Raising a lower bound with batches of operators: 8 electrons in 7 orbitals of methyl hydroperoxide

Methyl hydroperoxide (CH₄O₂, SMILES COO, with its heavy atoms numbered from the left). Bond lengths in Å: O2–O3 1.43; C–H6 1.09; O3–H7 0.97. We keep 8 electrons in 7 localized RHF/cc-pVDZ orbitals, and freeze the other 18. Filled in the mean field: 1 = σ(O3–H7), 2 = σ(O2–O3), 3 = σ(C–H6), 4 = p(O2). Empty: 5 = σ*(O2–O3), 6 = σ*(O3–H7), 7 = σ*(C–H6).

Let a_p and b_p remove an up and a down electron from orbital p, and E_pq = a_p†a_q + b_p†b_q. Then H = Σ h_pq E_pq + ½ Σ (pq|rs) (E_pq E_rs − δ_qr E_ps) is defined by these rounded integrals, with h_pq = h_qp and (pq|rs) = (qp|rs) = (rs|pq). Any others are set to zero. That can drop small repulsion integrals. With that and the rounding, this H is only a model of the active space. Energies are in millihartree.
h11 = −3839, h22 = −4184, h33 = −2785, h44 = −3627, h55 = −3462, h66 = −2456, h77 = −1906, h12 = −276, h13 = −17, h15 = 146, h16 = −408, h17 = 8, h23 = 72, h25 = −145, h26 = 13, h27 = −50, h35 = 85, h36 = −8, h37 = −192, h56 = 30, h57 = 38, h67 = −2
(11|11) = 875, (11|22) = 521, (11|33) = 165, (11|44) = 308, (11|55) = 523, (11|66) = 709, (11|77) = 168, (22|22) = 745, (22|33) = 240, (22|44) = 566, (22|55) = 702, (22|66) = 442, (22|77) = 244, (33|33) = 702, (33|44) = 294, (33|55) = 247, (33|66) = 157, (33|77) = 635, (44|44) = 789, (44|55) = 583, (44|66) = 278, (44|77) = 290, (55|55) = 714, (55|66) = 446, (55|77) = 248, (66|66) = 666, (66|77) = 160, (77|77) = 629
(12|12) = 30, (15|15) = 30, (16|16) = 174, (24|24) = 28, (25|25) = 223, (26|26) = 15, (37|37) = 153, (45|45) = 28, (56|56) = 17
(11|12) = 14, (11|15) = −17, (11|16) = 104, (11|17) = −15, (11|23) = 10, (11|25) = −158, (11|26) = 17, (11|27) = 20, (11|35) = −23, (11|37) = 20, (11|57) = −13, (22|12) = 46, (22|15) = −39, (22|16) = 112, (22|27) = 24, (22|35) = −28, (22|37) = 36, (33|16) = 14, (33|25) = 45, (33|27) = −18, (33|35) = 37, (33|36) = −11, (44|12) = 21, (44|15) = −23, (44|16) = 32, (44|23) = −18, (44|25) = 184, (44|35) = −20, (44|37) = 40, (44|57) = 10, (55|12) = 31, (55|15) = −28, (55|16) = 124, (55|25) = 10, (55|27) = 23, (55|35) = −29, (55|37) = 34, (66|16) = 21, (66|17) = −11, (66|25) = −124, (66|26) = 14, (66|27) = 16, (66|35) = −18, (66|37) = 18, (66|57) = −11, (77|16) = 16, (77|25) = 41, (77|27) = −18, (77|35) = 32, (77|36) = −10
(12|15) = −29, (12|16) = 14, (12|26) = 13, (12|56) = −17, (15|26) = −15, (15|56) = 19, (16|25) = −69, (16|26) = −14, (23|25) = −15, (24|45) = 26, (25|57) = 16, (26|56) = −15, (37|57) = 14

E₀ is the lowest energy of this finite-basis H for 8 electrons with total spin 0. ⟨H⟩ is linear in the moments γ_pq = ⟨E_pq⟩ and Γ(pq|rs) = ⟨E_pq E_rs⟩ − δ_qr γ_ps, the spin-free one- and two-electron reduced density matrices (RDMs). As H is real, we can take the state to be real, with γ_pq = γ_qp and Γ(pq|rs) = Γ(rs|pq) = Γ(qp|sr). Minimizing ⟨H⟩ over all values of the moments that meet a chosen set of necessary conditions is a semidefinite program, and gives a lower bound (the variational 2-RDM method, or bootstrap).

Our operators are the excitations E_pq, the triplet excitations M_pq = √6 b_p†a_q, the singlet pairs S_pq = b_q a_p + b_p a_q, the triplet pairs T_pq = √6 a_q a_p, the hole pairs S† and T†, and c_p = √2 a_p and c†. The square roots only clear fractions. Averaging a state over all directions of its spin leaves γ and Γ unchanged, so we always do so, for trial states too. Then γ and Γ determine the averages of our operators' products, through ⟨a_p†a_q⟩ = γ_pq/2, ⟨a_p†b_r†b_s a_q⟩ = [2Γ(pq|rs) + Γ(ps|rq)]/6 and ⟨a_p†a_r†a_s a_q⟩ = [Γ(pq|rs) − Γ(ps|rq)]/6, and the same with a and b exchanged.

The N-representability conditions that we impose are:
- Sum rules, two for the number of electrons and one for the total spin: Σ γ_pp = 8, Σ_r Γ(pq|rr) = 7γ_pq and Σ_r Γ(pr|rq) = −2γ_pq.
- The square O†O has ⟨O†O⟩ ≥ 0 for every real combination O of the operators in a chosen basis, so that their moment matrix ⟨A†B⟩ is positive semidefinite. It has a block for each type of operator, and the constant 1 counts as type E. Complete blocks give the P (S, T), Q (S†, T†) and G (E, M) conditions.

For a cubic operator O, the three-body terms cancel in the anticommutator {O†, O} = O†O + OO†, which we take as its square. So ⟨{O†, O}⟩ ≥ 0 is one more condition on the same moments (Erdahl). Cubic operators in the basis get blocks of their own, with entries ⟨{A†, B}⟩. The blocks Ec and Ma hold the products E_pq c_r (spin 1/2) and M_pq a_r (spin 3/2), and if complete they give the T2 condition. Sc and Ta hold S_pq c_r (spin 1/2) and T_pq a_r (spin 3/2), and give T1. Not all are independent, as S_pq c_r + S_qr c_p + S_rp c_q = 0.

This H is small enough to diagonalize, so we do that first. To make a trial state, we take the main kets of the exact lowest state, and optimize and round their amplitudes. This trial state, which we don't normalize, gives an upper bound. In its kets, pq creates the singlet pair a_p†b_q† + a_q†b_p†, and pp creates a_p†b_p†.
ψ = 1000|11 22 33 44⟩ − 143|11 33 44 55⟩ − 90|11 22 44 77⟩ − 82|22 33 44 66⟩ − 32|11 26 33 44⟩ − 23|11 22 33 55⟩ + 19|11 27 33 44⟩ + 16|11 22 36 44⟩ − 15|12 33 44 55⟩ + 15|16 25 33 44⟩ − 14|12 33 44 56⟩ + 13|11 44 55 77⟩ − 13|22 33 44 55⟩ + 13|33 44 55 66⟩ − 12|12 33 44 66⟩ + 9|11 22 35 44⟩ − 8|15 22 33 44⟩ + 7|22 44 66 77⟩ + 5|11 23 44 55⟩ − 5|11 33 44 66⟩ − 4|11 33 44 56⟩ + 3|11 26 44 77⟩ + 3|17 22 33 44⟩ + 2|11 22 55 77⟩ + 2|11 23 44 77⟩ + 2|11 25 33 44⟩ + 2|11 33 44 57⟩ − 2|11 36 44 55⟩ − 2|16 22 33 44⟩ + 2|16 22 33 55⟩ + 2|22 33 55 66⟩ + 2|25 33 44 66⟩ − 2|27 33 44 66⟩ + |11 22 44 57⟩ + |11 23 44 66⟩ + |11 25 36 44⟩ − |11 35 44 77⟩ + |12 33 44 57⟩ + |12 44 55 77⟩ + |12 44 56 77⟩ + |12 44 66 77⟩ − |13 22 44 66⟩ − |13 22 44 77⟩ + |15 22 44 77⟩ − |16 25 44 77⟩ + |16 33 44 55⟩ − |22 33 44 56⟩ + |22 44 55 77⟩ + |26 33 44 55⟩ − |44 55 66 77⟩
Its energy is U ≈ −17570.146, and its correlation energy, counted from its first ket, is 71. The orbitals hold 1.98, 1.95, 1.98, 2.00, 0.04, 0.02 and 0.02 electrons, each rounded separately. By the gap we mean U minus the lower bound, and by a gain or loss a rise or fall of the lower bound. We also use E₀ to judge our progress and decide when to stop.

We start with every linear and quadratic operator in the basis. The bound is then −17572.224.

For a large molecule, one solve for each operator is too slow, so here we add batches of up to 7. A candidate is an operator or small group that would give its block a negative eigenvalue at the minimizer, and its square is that of the lowest eigenvector. In each round we shortlist up to 80 candidates, by cheap estimates that use ψ. Choices are made before rounding, and ties or very near ties are broken arbitrarily. Gains, losses and computed bounds follow from the rounded gaps, so a very small gain or loss shows as zero. Moments, matrix entries, weights and other diagnostics are each rounded from unrounded values, so they can disagree in the last digits, or show as zero when small. Numbers are computed in floating point unless they are called proved. Proved bounds are rounded outwards, and the windows between them come from the printed numbers, as do percentages. By the minimizer we mean the optimal moments, taken near their analytic centre if they aren't unique.

If a square averages to −v at the minimizer, forcing it up to zero should raise the bound by about kv²/2, where k is its stiffness. A new operator often gains more than that, since it allows other squares too. One extra solve gives the stiffness of every square: 1/k = gᵀ(∇²Φ)⁻¹g, where g is the gradient of that average with respect to the independent moments, and Φ = −μ Σ log det is the interior-point solver's barrier, summed over the blocks and scalar inequalities, at the central path's point with μ = gap/200.

Candidates can overlap, if they push the minimizer the same way. With C_ij = g_iᵀ(∇²Φ)⁻¹g_j, the overlap of two is C_ij/√(C_ii C_jj), and a batch's joint estimate is the maximum of w·v − wᵀCw/2 over weights w ≥ 0. We fill batches in several ways: by violation per operator, by estimate per operator, by whatever adds most to the joint estimate per operator, and by estimate within each of the two most promising blocks, if that gives a full batch that is new. To offset the factors √6, we divide the violations in blocks Ma and Ta by 1.5 before comparing them. We then solve again for each batch and keep the best. The gains of single candidates and pairs are shown only for comparison, and the pairs are mostly those with the lowest and highest overlaps.

The dual solution is a certificate: it writes ⟨H⟩ as the bound plus nonnegative terms, such as weighted squares. A term's slack is its value in ψ, so the slacks add up to the gap and show where the bound, or ψ, falls short. In a tight certificate, an operator's square can therefore have a large weight only if the operator nearly annihilates ψ. A certificate's split into squares isn't unique, so squares that we quote in different places can come from different splits.

Round 1. The gap is 2.078.
The off-diagonal moments that lower the minimizer's energy most, relative to ψ, are Γ(16|16) = −0.169 (−0.162 in ψ; coefficient 174 in ⟨H⟩, counting every term with this moment), Γ(25|25) = −0.283 (−0.279 in ψ; coefficient 223 in ⟨H⟩), Γ(16|25) = 0.094 (0.086 in ψ; coefficient −138 in ⟨H⟩) and γ37 = 0.0015 (0.0000 in ψ; coefficient −384 in ⟨H⟩).
The candidates in any of the batches:
add | lowest eigenvector of the enlarged matrix | eigenvalue −v | eigenvector's square in ψ | k | kv²/2 | gain
M11a2, M51a6, M52a5 | 0.8 M11a2 + 0.5 M52a5 + 0.4 M51a6 | −0.0059 | 0.0010 | 21000 | 0.37 | 0.283
M23a5, M52a3 | M23a5 + 0.1 M52a3 | −0.022 | 0.048 | 130 | 0.031 | 0.014
M25a7, M52a7 | M52a7 − 0.1 M25a7 | −0.020 | 0.047 | 130 | 0.026 | 0.012
M72a7 | M72a7 | −0.00019 | 0.000092 | 18000 | <0.001 | 0.001
S11c6, S15c2 | S15c2 − 0.3 S11c6 | −0.0036 | 0.0034 | 9600 | 0.062 | 0.079
S15c2 | S15c2 | −0.0022 | 0.0037 | 9100 | 0.022 | 0.034
S15c6 | S15c6 | −0.0012 | 0.00061 | 13000 | 0.009 | 0.013
S22c3, S44c3, S55c3 | S55c3 + 0.1 S22c3 + 0.03 S44c3 | −0.029 | 0.066 | 68 | 0.029 | 0.013
S22c3, S55c3 | S55c3 + 0.1 S22c3 | −0.023 | 0.070 | 67 | 0.018 | 0.009
S22c7, S55c7 | S22c7 + 0.1 S55c7 | −0.025 | 0.060 | 68 | 0.021 | 0.011
Some pairs of them:
one | other | overlap | gain from both
M23a5, M52a3 | M25a7, M52a7 | 0.97 | 0.014
M23a5, M52a3 | S22c3, S44c3, S55c3 | 0.97 | 0.014
M72a7 | S15c6 | −0.14 | 0.014
The batches:
filled by | candidates | sum of estimates | joint estimate | gain
most violated | S22c7, S55c7; S22c3, S55c3; M23a5, M52a3; S15c2 | 0.092 | 0.051 | 0.048
highest estimates | M11a2, M51a6, M52a5; S11c6, S15c2; M23a5, M52a3 | 0.463 | 0.38 | 0.306
best joint estimate | M11a2, M51a6, M52a5; M25a7, M52a7; S15c6; M72a7 | 0.405 | 0.40 | 0.302
block Ma only | M11a2, M51a6, M52a5; M23a5, M52a3; M25a7, M52a7 | 0.427 | 0.39 | 0.312
block Sc only | S11c6, S15c2; S22c7, S55c7; S22c3, S44c3, S55c3 | 0.112 | 0.088 | 0.094
We keep M11a2, M23a5, M25a7, M51a6, M52a3, M52a5 and M52a7. The new certificate has M52a3 in the square of M11a2 − 0.64 M52a7 + 0.54 M51a6 − 0.01 M52a3 + …, with weight 2.7.

Round 2. The gap is 1.766.
Slack in each block or other part of the certificate, leaving out any that rounds to zero: E 0.97, M 0.32, S 0.08, S† 0.18, T† 0.10, Ma 0.12.
Terms with most slack, taking at most one from each block: the square of E11 + 0.95 E66 − 0.38 E12 − 2.46 + … with weight 323 has 0.41; the square of M66 + 0.91 M11 + 0.79 M16 − 0.76 M33 + … with weight 17 has 0.17.
The candidates in any of the batches:
add | eigenvector | −v | in ψ | k | kv²/2 | gain
M11a5, M12a6 | 0.9 M11a5 + 0.3 M23a5 − 0.2 M12a6 − 0.2 M51a6 + … | −0.0046 | 0.0051 | 9900 | 0.10 | 0.144
M11a6, M21a5 | 0.9 M11a6 − 0.2 M51a6 − 0.2 M52a5 − 0.2 M11a2 + … | −0.0022 | 0.0028 | 25000 | 0.061 | 0.070
M11a7 | 0.8 M11a2 + 0.4 M51a6 + 0.4 M11a7 + 0.2 M52a5 + … | −0.0016 | 0.0030 | 4600 | 0.006 | 0.012
M22a7 | 0.7 M11a2 + 0.5 M52a5 + 0.3 M51a6 − 0.2 M22a7 + … | −0.00070 | 0.0027 | 18000 | 0.004 | 0.014
M51a5, M52a6 | 0.9 M51a5 − 0.3 M52a6 − 0.2 M52a5 − 0.1 M11a2 + … | −0.0042 | 0.0012 | 10000 | 0.088 | 0.131
M61a5 | 0.8 M52a5 − 0.4 M11a2 + 0.3 M52a7 + 0.2 M61a5 + … | −0.0036 | 0.0044 | 7400 | 0.048 | 0.103
S11c6, S56c1, S66c2 | S56c1 − 0.2 S11c6 − 0.2 S66c2 | −0.0055 | 0.00051 | 7300 | 0.11 | 0.112
S56c1, S66c2 | S56c1 − 0.2 S66c2 | −0.0046 | 0.0011 | 7300 | 0.077 | 0.078
Some pairs of them:
one | other | overlap | gain from both
M11a6, M21a5 | M61a5 | 0.17 | 0.130
M11a7 | S11c6, S56c1, S66c2 | −0.04 | 0.132
M51a5, M52a6 | M61a5 | 0.54 | 0.140
M51a5, M52a6 | S11c6, S56c1, S66c2 | 0.50 | 0.165
The batches:
filled by | candidates | sum of estimates | joint estimate | gain
most violated | M61a5; S56c1, S66c2; M11a5, M12a6; M51a5, M52a6 | 0.313 | 0.16 | 0.228
highest estimates | M11a5, M12a6; M61a5; M51a5, M52a6; S56c1, S66c2 | 0.313 | 0.16 | 0.228
best joint estimate | M11a5, M12a6; S11c6, S56c1, S66c2; M11a7; M22a7 | 0.220 | 0.18 | 0.198
block Ma only | M11a5, M12a6; M61a5; M51a5, M52a6; M11a6, M21a5 | 0.297 | 0.15 | 0.243
We keep M11a5, M11a6, M12a6, M21a5, M51a5, M52a6 and M61a5.

Round 3. The gap is 1.523.
The candidates in any of the batches:
add | eigenvector | −v | in ψ | k | kv²/2 | gain
E11c3, E33c3, E37c7, E77c3 | 0.7 E77c3 − 0.6 E33c3 + 0.3 E11c3 − 0.2 E37c7 | −0.0064 | 0.0062 | 850 | 0.017 | 0.010
M11a7 | 0.7 M51a5 − 0.5 M11a2 − 0.4 M11a7 − 0.2 M52a6 + … | −0.0026 | 0.0025 | 2300 | 0.008 | 0.017
M15a6 | 0.7 M52a5 − 0.4 M51a5 + 0.4 M11a6 − 0.014 M15a6 + … | −0.00065 | 0.0011 | 48000 | 0.010 | 0.035
M21a6 | 0.7 M21a6 − 0.4 M11a2 − 0.3 M23a5 − 0.2 M11a5 + … | −0.0035 | 0.0060 | 4300 | 0.026 | 0.070
M22a5 | 0.7 M22a5 − 0.6 M51a5 + 0.3 M52a6 − 0.2 M52a5 + … | −0.0018 | 0.0019 | 14000 | 0.023 | 0.045
M25a6 | 0.8 M51a5 − 0.4 M52a6 + 0.3 M11a2 + 0.04 M25a6 + … | −0.0017 | 0.0039 | 14000 | 0.020 | 0.056
M31a6, M65a6 | 0.7 M31a6 − 0.6 M65a6 − 0.3 M11a2 − 0.2 M11a5 + … | −0.0037 | 0.0034 | 860 | 0.006 | 0.025
M51a2 | 0.6 M11a6 − 0.6 M11a5 − 0.3 M51a6 − 0.04 M51a2 + … | −0.0016 | 0.0010 | 25000 | 0.032 | 0.056
M51a7 | 0.9 M52a7 + 0.3 M51a7 − 0.2 M11a2 + 0.2 M52a5 + … | −0.0021 | 0.042 | 290 | 0.001 | 0.001
M61a2 | 0.8 M11a6 + 0.5 M11a5 + 0.2 M52a7 + 0.022 M61a2 + … | −0.0019 | 0.0019 | 50000 | 0.090 | 0.079
M61a6 | 0.6 M11a6 − 0.5 M61a6 + 0.5 M11a5 + 0.2 M23a5 + … | −0.0017 | 0.0042 | 14000 | 0.020 | 0.037
Some pairs of them:
one | other | overlap | gain from both
M15a6 | M61a2 | 0.13 | 0.118
M21a6 | M51a7 | 0.42 | 0.072
M31a6, M65a6 | M51a2 | −0.05 | 0.107
M61a2 | M61a6 | 0.49 | 0.123
The batches:
filled by | candidates | sum of estimates | joint estimate | gain
most violated | M21a6; M11a7; E11c3, E33c3, E37c7, E77c3; M51a7 | 0.052 | 0.050 | 0.090
highest estimates | M61a2; M51a2; M21a6; M22a5; M25a6; M61a6; M15a6 | 0.221 | 0.12 | 0.427
best joint estimate | M61a2; M51a2; M21a6; M22a5; M11a7; M31a6, M65a6 | 0.185 | 0.13 | 0.367
We keep M15a6, M21a6, M22a5, M25a6, M51a2, M61a2 and M61a6.

Round 4. The gap is 1.096.
Terms with most slack: the square of E25 − 0.74 E11 − 0.66 E66 + 1.55 + … with weight 329 has 0.26; the square of M51a6 + 0.93 M11a2 + 0.44 M21a6 + 0.34 M52a5 + … with weight 30 has 0.10; the square of T25† − 0.6 T16† + 0.16 T15† + 0.07 T12† + … with weight 133 has 0.05.
The candidates in any of the batches:
add | eigenvector | −v | in ψ | k | kv²/2 | gain
E11c3, E33c3, E37c7, E77c3 | 0.7 E77c3 − 0.6 E33c3 + 0.3 E11c3 − 0.2 E37c7 | −0.0084 | 0.0066 | 620 | 0.022 | 0.015
M13a6 | 0.9 M61a6 + 0.3 M11a5 + 0.2 M11a6 + 0.2 M13a6 + … | −0.0013 | 0.0017 | 24000 | 0.020 | 0.034
M16a7 | 0.7 M11a6 + 0.4 M22a5 − 0.3 M11a5 − 0.008 M16a7 + … | −0.00028 | 0.00037 | 210000 | 0.008 | 0.016
M21a2 | 0.5 M21a2 − 0.5 M51a5 − 0.5 M11a6 + 0.3 M52a6 + … | −0.0010 | 0.0018 | 24000 | 0.012 | 0.022
M21a3 | 0.5 M21a6 + 0.5 M11a2 + 0.4 M51a6 − 0.05 M21a3 + … | −0.00031 | 0.0012 | 44000 | 0.002 | 0.008
M22a6 | 0.6 M22a6 + 0.4 M51a6 − 0.4 M11a6 + 0.3 M21a6 + … | −0.00095 | 0.0027 | 20000 | 0.009 | 0.032
M31a3 | 0.7 M61a6 + 0.5 M31a3 + 0.4 M51a5 + 0.3 M11a6 + … | −0.00086 | 0.00034 | 41000 | 0.015 | 0.035
M31a5 | 0.7 M51a5 − 0.3 M52a6 − 0.3 M22a5 + 0.2 M31a5 + … | −0.0019 | 0.0025 | 3900 | 0.007 | 0.021
M31a6 | 0.6 M11a5 − 0.5 M31a6 + 0.4 M61a6 − 0.2 M21a6 + … | −0.0018 | 0.0016 | 1600 | 0.003 | 0.010
M51a3 | 0.8 M51a6 + 0.4 M51a5 − 0.3 M52a6 − 0.021 M51a3 + … | −0.0021 | 0.00022 | 24000 | 0.053 | 0.079
M61a3 | 0.9 M61a6 + 0.2 M52a6 + 0.1 M21a6 − 0.018 M61a3 + … | −0.0015 | 0.00026 | 31000 | 0.035 | 0.057
M72a7 | 0.8 M72a7 + 0.5 M52a5 − 0.3 M22a5 + 0.2 M52a7 + … | −0.00065 | 0.0013 | 25000 | 0.005 | 0.013
Some pairs of them:
one | other | overlap | gain from both
E11c3, E33c3, E37c7, E77c3 | M13a6 | 0.48 | 0.042
E11c3, E33c3, E37c7, E77c3 | M51a3 | 0.00 | 0.090
M13a6 | M61a3 | 0.69 | 0.069
M21a3 | M51a3 | −0.25 | 0.098
The batches:
filled by | candidates | sum of estimates | joint estimate | gain
most violated | E11c3, E33c3, E37c7, E77c3; M51a3; M31a5; M31a6 | 0.085 | 0.079 | 0.116
highest estimates | M51a3; M61a3; M13a6; M31a3; M21a2; M22a6; M16a7 | 0.152 | 0.087 | 0.194
best joint estimate | M51a3; M61a3; M31a5; M21a3; M16a7; M22a6; M72a7 | 0.119 | 0.10 | 0.214
We keep M16a7, M21a3, M22a6, M31a5, M51a3, M61a3 and M72a7.

Round 5. The gap is 0.882.
Slack by part: E 0.53, M 0.08, S 0.01, S† 0.07, T† 0.07, Ma 0.12.
The candidates in any of the batches:
add | eigenvector | −v | in ψ | k | kv²/2 | gain
E11c3, E33c3, E37c7, E77c3 | 0.7 E77c3 − 0.6 E33c3 + 0.3 E11c3 − 0.2 E37c7 | −0.0089 | 0.0068 | 470 | 0.019 | 0.007
M21a2 | 0.6 M51a5 − 0.5 M21a2 + 0.4 M22a5 − 0.3 M52a6 + … | −0.00061 | 0.0020 | 26000 | 0.005 | 0.014
M22a7 | 0.6 M22a6 + 0.5 M11a2 + 0.4 M72a7 − 0.3 M22a7 + … | −0.0014 | 0.0015 | 5800 | 0.006 | 0.014
M26a7 | 0.8 M22a6 + 0.4 M21a6 − 0.3 M21a5 − 0.017 M26a7 + … | −0.0011 | 0.00056 | 50000 | 0.030 | 0.033
M31a3 | 0.8 M31a3 + 0.3 M51a5 − 0.3 M61a6 − 0.2 M51a6 + … | −0.0013 | 0.0011 | 8800 | 0.007 | 0.011
M31a6 | 0.6 M31a6 − 0.5 M51a5 − 0.5 M11a5 − 0.2 M61a6 + … | −0.0031 | 0.0013 | 960 | 0.005 | 0.008
M53a5 | 0.9 M22a5 + 0.3 M53a5 − 0.2 M61a6 − 0.1 M11a5 + … | −0.00058 | 0.00071 | 16000 | 0.003 | 0.009
M53a7 | 0.8 M53a7 − 0.4 M51a6 − 0.3 M52a5 − 0.2 M52a7 + … | −0.0013 | 0.0023 | 11000 | 0.009 | 0.028
M71a6 | 0.6 M11a5 + 0.5 M11a6 + 0.4 M71a6 + 0.2 M51a5 + … | −0.0024 | 0.0022 | 1200 | 0.003 | 0.016
M72a5 | 0.6 M22a6 − 0.5 M72a5 − 0.4 M72a7 + 0.3 M22a5 + … | −0.0020 | 0.0027 | 830 | 0.002 | 0.008
M76a7 | 0.7 M22a6 − 0.6 M76a7 − 0.3 M21a5 + 0.2 M21a6 + … | −0.00077 | 0.00082 | 24000 | 0.007 | 0.011
Some pairs of them:
one | other | overlap | gain from both
M26a7 | M53a5 | −0.09 | 0.046
M26a7 | M76a7 | 0.26 | 0.036
M31a3 | M53a7 | 0.10 | 0.037
M31a3 | M76a7 | 0.49 | 0.016
The batches:
filled by | candidates | sum of estimates | joint estimate | gain
most violated | E11c3, E33c3, E37c7, E77c3; M31a6; M71a6; M72a5 | 0.029 | 0.025 | 0.032
highest estimates | M26a7; M53a7; M31a3; M76a7; M22a7; M21a2; M31a6 | 0.069 | 0.043 | 0.119
best joint estimate | M26a7; M53a7; E11c3, E33c3, E37c7, E77c3; M53a5 | 0.061 | 0.058 | 0.075
We keep M21a2, M22a7, M26a7, M31a3, M31a6, M53a7 and M76a7.

Round 6. The gap is 0.763.
Terms with most slack: the square of E25 − 0.92 E11 − 0.84 E66 + 2.12 + … with weight 212 has 0.19; the square of M22a5 − 0.91 M11a6 − 0.68 M61a6 + 0.51 M21a6 + … with weight 24 has 0.05.
The candidates in any of the batches:
add | eigenvector | −v | in ψ | k | kv²/2 | gain
E15c3, E37c7, E66c3, E77c3 | 0.9 E77c3 + 0.3 E15c3 − 0.3 E66c3 − 0.2 E37c7 | −0.0083 | 0.010 | 280 | 0.010 | 0.006
M23a6 | 0.8 M22a6 − 0.4 M23a6 − 0.3 M21a5 − 0.2 M21a6 + … | −0.0014 | 0.0059 | 3800 | 0.004 | 0.013
M31a2 | 0.6 M31a3 − 0.5 M21a2 + 0.4 M31a2 + 0.3 M11a2 + … | −0.0023 | 0.0083 | 1800 | 0.005 | 0.013
M33a7 | 0.8 M53a7 − 0.5 M33a7 + 0.1 M23a5 + 0.1 M52a5 + … | −0.0011 | 0.0015 | 18000 | 0.011 | 0.024
M41a4 | 0.7 M41a4 + 0.4 M51a5 − 0.3 M51a6 − 0.2 M11a6 + … | −0.00048 | 0.00016 | 80000 | 0.009 | 0.028
M42a4 | 0.7 M11a2 − 0.6 M42a4 + 0.2 M22a5 − 0.2 M22a6 + … | −0.00045 | 0.00029 | 62000 | 0.006 | 0.014
M44a5 | 0.7 M11a5 + 0.6 M44a5 − 0.1 M12a6 − 0.1 M11a6 + … | −0.00044 | 0.00019 | 69000 | 0.007 | 0.017
M44a6 | 0.7 M44a6 + 0.6 M11a6 + 0.3 M76a7 + 0.1 M21a5 + … | −0.00046 | 0.00014 | 65000 | 0.007 | 0.016
M55a6 | 0.6 M55a6 − 0.4 M22a6 − 0.4 M76a7 − 0.3 M21a6 + … | −0.00038 | 0.00041 | 57000 | 0.004 | 0.019
M56a7 | 0.7 M51a6 + 0.5 M53a7 + 0.2 M21a6 + 0.05 M56a7 + … | −0.00032 | 0.00041 | 74000 | 0.004 | 0.010
M71a2 | 0.8 M21a2 − 0.3 M61a6 + 0.2 M11a2 + 0.018 M71a2 + … | −0.0010 | 0.00020 | 89000 | 0.045 | 0.058
M71a6 | 0.5 M11a6 + 0.4 M71a6 − 0.4 M21a2 + 0.4 M76a7 + … | −0.0016 | 0.00094 | 3000 | 0.004 | 0.018
M71a7 | 0.6 M21a2 + 0.5 M71a7 + 0.3 M51a6 − 0.2 M51a5 + … | −0.00035 | 0.00025 | 180000 | 0.011 | 0.028
T15a6, T16a7 | 0.9 T15a6 + 0.4 T16a7 | −0.0010 | 0.00060 | 9500 | 0.005 | 0.006
Some pairs of them:
one | other | overlap | gain from both
M23a6 | M31a2 | 0.86 | 0.018
M41a4 | M44a6 | 0.26 | 0.040
M42a4 | M44a5 | 0.82 | 0.019
M44a6 | T15a6, T16a7 | −0.15 | 0.027
The batches:
filled by | candidates | sum of estimates | joint estimate | gain
most violated | E15c3, E37c7, E66c3, E77c3; M31a2; M71a6; M23a6 | 0.023 | 0.013 | 0.035
highest estimates | M71a2; M33a7; M71a7; M41a4; M44a6; M44a5; M42a4 | 0.096 | 0.065 | 0.103
best joint estimate | M71a2; M33a7; M44a5; T15a6, T16a7; M56a7; M55a6 | 0.076 | 0.078 | 0.121
We keep M33a7, M44a5, M55a6, M56a7, M71a2, T15a6 and T16a7.

Round 7. The gap is 0.642.
Slack by part: E 0.32, M 0.03, S 0.02, S† 0.09, T† 0.03, Ma 0.14, Ta 0.01.
The candidates in any of the batches:
add | eigenvector | −v | in ψ | k | kv²/2 | gain
M11a7 | 0.8 M51a6 + 0.3 M11a7 + 0.2 M61a6 + 0.2 M22a7 + … | −0.00080 | 0.00075 | 1500 | <0.001 | 0.001
M21a7 | 0.8 M21a2 − 0.3 M11a5 + 0.2 M72a7 + 0.1 M21a7 + … | −0.00079 | 0.00055 | 31000 | 0.010 | 0.024
M23a6 | 0.7 M22a6 − 0.3 M21a5 − 0.3 M23a6 − 0.3 M21a6 + … | −0.0013 | 0.0065 | 3400 | 0.003 | 0.014
M23a7 | 0.8 M23a7 + 0.5 M76a7 − 0.2 M21a2 − 0.1 M22a7 + … | −0.0014 | 0.00031 | 4200 | 0.004 | 0.026
M31a2 | 0.7 M21a2 − 0.4 M31a3 − 0.3 M11a2 − 0.3 M31a2 + … | −0.0017 | 0.0039 | 4500 | 0.007 | 0.026
M41a4 | 0.7 M41a4 + 0.4 M61a6 + 0.4 M51a6 − 0.2 M21a2 + … | −0.00028 | 0.000042 | 83000 | 0.003 | 0.009
M44a6 | 0.8 M44a6 + 0.2 M11a6 + 0.2 M44a5 − 0.2 M21a6 + … | −0.00030 | 0.000084 | 68000 | 0.003 | 0.013
M55a7 | 0.5 M53a7 − 0.5 M51a6 − 0.3 M51a5 + 0.3 M55a7 + … | −0.00050 | 0.00077 | 6900 | 0.001 | 0.006
M71a6 | 0.6 M71a6 + 0.5 M11a6 + 0.4 M76a7 + 0.3 M11a5 + … | −0.0020 | 0.0014 | 1900 | 0.004 | 0.015
M72a5 | 0.6 M21a2 − 0.5 M51a5 + 0.4 M72a5 + 0.3 M52a6 + … | −0.0017 | 0.0013 | 1200 | 0.002 | 0.005
M72a6 | 0.6 M22a6 + 0.5 M76a7 − 0.4 M51a6 + 0.1 M72a6 + … | −0.00069 | 0.00075 | 20000 | 0.005 | 0.009
T12a3 | T15a6 + 0.2 T16a7 − 0.003 T12a3 | −0.000064 | 0.00024 | 110000 | <0.001 | 0.001
T12a6 | 0.9 T15a6 − 0.3 T12a6 + 0.3 T16a7 | −0.00020 | 0.00036 | 78000 | 0.002 | 0.004
T13a5 | T15a6 + 0.3 T16a7 + 0.019 T13a5 | −0.000042 | 0.00020 | 110000 | <0.001 | 0.000
T13a6, T36a7 | 0.8 T36a7 + 0.4 T15a6 + 0.3 T16a7 − 0.2 T13a6 | −0.0010 | 0.00082 | 9800 | 0.005 | 0.007
T25a7 | T15a6 + 0.3 T16a7 − 0.09 T25a7 | −0.000058 | 0.00018 | 96000 | <0.001 | 0.001
T35a6 | T15a6 + 0.2 T16a7 + 0.09 T35a6 | −0.00015 | 0.00050 | 62000 | 0.001 | 0.002
Some pairs of them:
one | other | overlap | gain from both
M44a6 | T13a5 | −0.13 | 0.014
M55a7 | M71a6 | −0.29 | 0.022
T12a3 | T13a5 | 0.91 | 0.002
T12a3 | T25a7 | 0.88 | 0.002
The batches:
filled by | candidates | sum of estimates | joint estimate | gain
most violated | M71a6; M31a2; M72a5; M23a7; M23a6; M11a7; M21a7 | 0.030 | 0.023 | 0.093
highest estimates | M21a7; M31a2; M72a6; M23a7; M71a6; M41a4; M44a6 | 0.036 | 0.026 | 0.090
best joint estimate | M21a7; M31a2; M71a6; M23a7; M41a4; M55a7; T12a6 | 0.031 | 0.029 | 0.088
block Ta only | T13a6, T36a7; T12a6; T35a6; T12a3; T25a7; T13a5 | 0.008 | 0.006 | 0.032
We keep M11a7, M21a7, M23a6, M23a7, M31a2, M71a6 and M72a5. Since M23a6 takes an electron from the nearly empty σ*(O3–H7), and its adjoint puts an electron into the nearly full σ(C–H6), both nearly annihilate ψ, and its square averages to only 0.054 there.

Round 8. The gap is 0.549.
Terms with most slack: the square of E16 − 0.48 E25 + 0.31 E11 − 0.59 + … with weight 375 has 0.12; the square of M11a2 − 0.82 M53a7 + 0.76 M52a5 + 0.7 M21a2 + … with weight 18 has 0.042; the square of S12† + 0.34 S22† + 0.09 S11† − 0.08 S25† + … with weight 135 has 0.037.
The candidates in any of the batches:
add | eigenvector | −v | in ψ | k | kv²/2 | gain
E22c3, E33c3, E37c7, E77c3 | 0.9 E77c3 − 0.4 E33c3 − 0.2 E37c7 + 0.2 E22c3 | −0.0042 | 0.0070 | 2800 | 0.025 | 0.023
M22a3 | 0.6 M23a7 + 0.5 M22a5 − 0.4 M22a6 + 0.1 M22a3 + … | −0.00026 | 0.0013 | 88000 | 0.003 | 0.008
M32a7 | 0.8 M22a5 + 0.5 M23a7 + 0.2 M72a7 − 0.04 M32a7 + … | −0.00016 | 0.0010 | 130000 | 0.002 | 0.005
M33a5 | 0.4 M55a6 − 0.4 M33a5 − 0.4 M22a6 − 0.4 M51a5 + … | −0.00022 | 0.00047 | 64000 | 0.002 | 0.006
M35a6 | 0.6 M55a6 − 0.4 M51a5 − 0.3 M51a6 − 0.009 M35a6 + … | −0.00025 | 0.00075 | 68000 | 0.002 | 0.006
M44a6 | 0.8 M44a6 + 0.2 M76a7 − 0.2 M61a6 + 0.2 M71a6 + … | −0.00034 | 0.00023 | 30000 | 0.002 | 0.007
M53a5 | 0.6 M53a7 + 0.3 M55a6 − 0.3 M51a6 + 0.2 M53a5 + … | −0.00028 | 0.0016 | 63000 | 0.002 | 0.012
M71a3 | 0.7 M71a6 + 0.5 M76a7 + 0.3 M51a6 − 0.012 M71a3 + … | −0.00042 | 0.00082 | 14000 | 0.001 | 0.004
M73a7 | 0.8 M23a7 + 0.4 M73a7 + 0.3 M22a5 + 0.2 M76a7 + … | −0.00045 | 0.0018 | 34000 | 0.003 | 0.010
T12a6 | 0.9 T15a6 − 0.3 T12a6 + 0.2 T16a7 | −0.00015 | 0.00026 | 120000 | 0.001 | 0.003
T36a7 | 0.9 T36a7 + 0.3 T16a7 + 0.2 T15a6 | −0.00045 | 0.00047 | 9100 | 0.001 | 0.001
Some pairs of them:
one | other | overlap | gain from both
M22a3 | M32a7 | 0.54 | 0.012
M33a5 | M35a6 | 0.77 | 0.011
M44a6 | T12a6 | −0.12 | 0.012
M53a5 | T12a6 | 0.08 | 0.015
The batches:
filled by | candidates | sum of estimates | joint estimate | gain
most violated | E22c3, E33c3, E37c7, E77c3; T36a7; M73a7; M71a3 | 0.030 | 0.028 | 0.037
highest estimates | E22c3, E33c3, E37c7, E77c3; M73a7; M22a3; M53a5 | 0.033 | 0.027 | 0.049
best joint estimate | E22c3, E33c3, E37c7, E77c3; M33a5; T12a6; T36a7 | 0.029 | 0.031 | 0.034
block Ma only | M73a7; M22a3; M53a5; M35a6; M44a6; M32a7; M33a5 | 0.016 | 0.008 | 0.043
We keep E22c3, E33c3, E37c7, E77c3, M22a3, M53a5 and M73a7. The new certificate has E22c3 in the square of E77c3 − 0.26 E33c3 − 0.2 E37c7 + 0.12 E22c3, with weight 10.

With 56 operators added, the bound is −17570.646 and the gap is 0.500. We stop here to keep the program small.

To judge what completing one block would gain, we can add up kv²/2 over the negative eigenvectors that it would have at the last minimizer:
block | lowest eigenvalue | Σ kv²/2 | gain
Ma | −0.0014 | 0.048 | 0.145
Sc | −0.0019 | 0.12 | 0.160
Ta | −0.0015 | 0.015 | 0.029
Completing every cubic block would leave a gap of 0.062.

Call an orbital full if it holds over 1.5 electrons in ψ, empty if under 0.5, and otherwise half-full. This is what the bound loses when a whole class of operators is taken out of the basis, leaving aside the constant and any linear operators:
block | takes electrons from | puts them into | operators | loss
Ec | full, full | full | 2 | 0.024
Ec | empty, empty | full | 1 | 0.024
Ec | empty, full | empty | 1 | 0.024
Ma | full, full | full | 6 | 0.121
Ma | empty, full | full | 17 | 0.471
Ma | empty, empty | full | 5 | 0.180
Ma | full, full | empty | 6 | 0.354
Ma | empty, full | empty | 13 | 0.407
Ma | empty, empty | empty | 3 | 0.029
Ta | empty, empty, full | – | 2 | 0.003

The sum-of-squares certificate for the conditions that we chose, rounded to rational numbers and verified in exact arithmetic, proves E₀ ≥ −17570.646. These are some of its main squares:
weight | operator | slack
108 | M53a7 − 0.42 M21a2 + 0.24 M11a6 + 0.18 M21a6 + … | 0.02
88 | M23a7 − 0.42 M51a5 − 0.3 M11a2 + 0.18 M52a6 + … | 0.02
87 | M51a6 + 0.69 M21a6 + 0.28 M52a5 − 0.2 M22a5 + … | 0.01
72 | M21a2 − 0.35 M51a5 + 0.31 M52a6 − 0.3 M55a6 + … | 0.01
47 | M22a5 − 0.5 M11a6 + 0.34 M52a5 − 0.24 M61a6 + … | 0.01
10 | E77c3 − 0.26 E33c3 − 0.2 E37c7 + 0.12 E22c3 | 0.04
Since M51a6 takes an electron from the nearly empty σ*(O3–H7), and its adjoint puts an electron into the nearly full σ(O3–H7), both nearly annihilate ψ, and its square averages to only 0.011 there.
To see why E77c3 and E37c7 go together, note that (E77c3)†|11 22 44 77⟩ = −2 (E37c7)†|11 22 33 44⟩. These kets have amplitudes −90 and 1000 in ψ, so they cancel in the adjoint of E77c3 − 0.18 E37c7. Its square averages to 0.0021 in ψ, against 0.066 for E77c3 alone.

With the trial state, we have proved −17570.646 ≤ E₀ ≤ −17570.145, a window of 0.501, or 0.71% of ψ's correlation energy. Our earlier diagonalization gave E₀ ≈ −17570.200, so the lower bound is off by 0.446 and the upper by 0.055.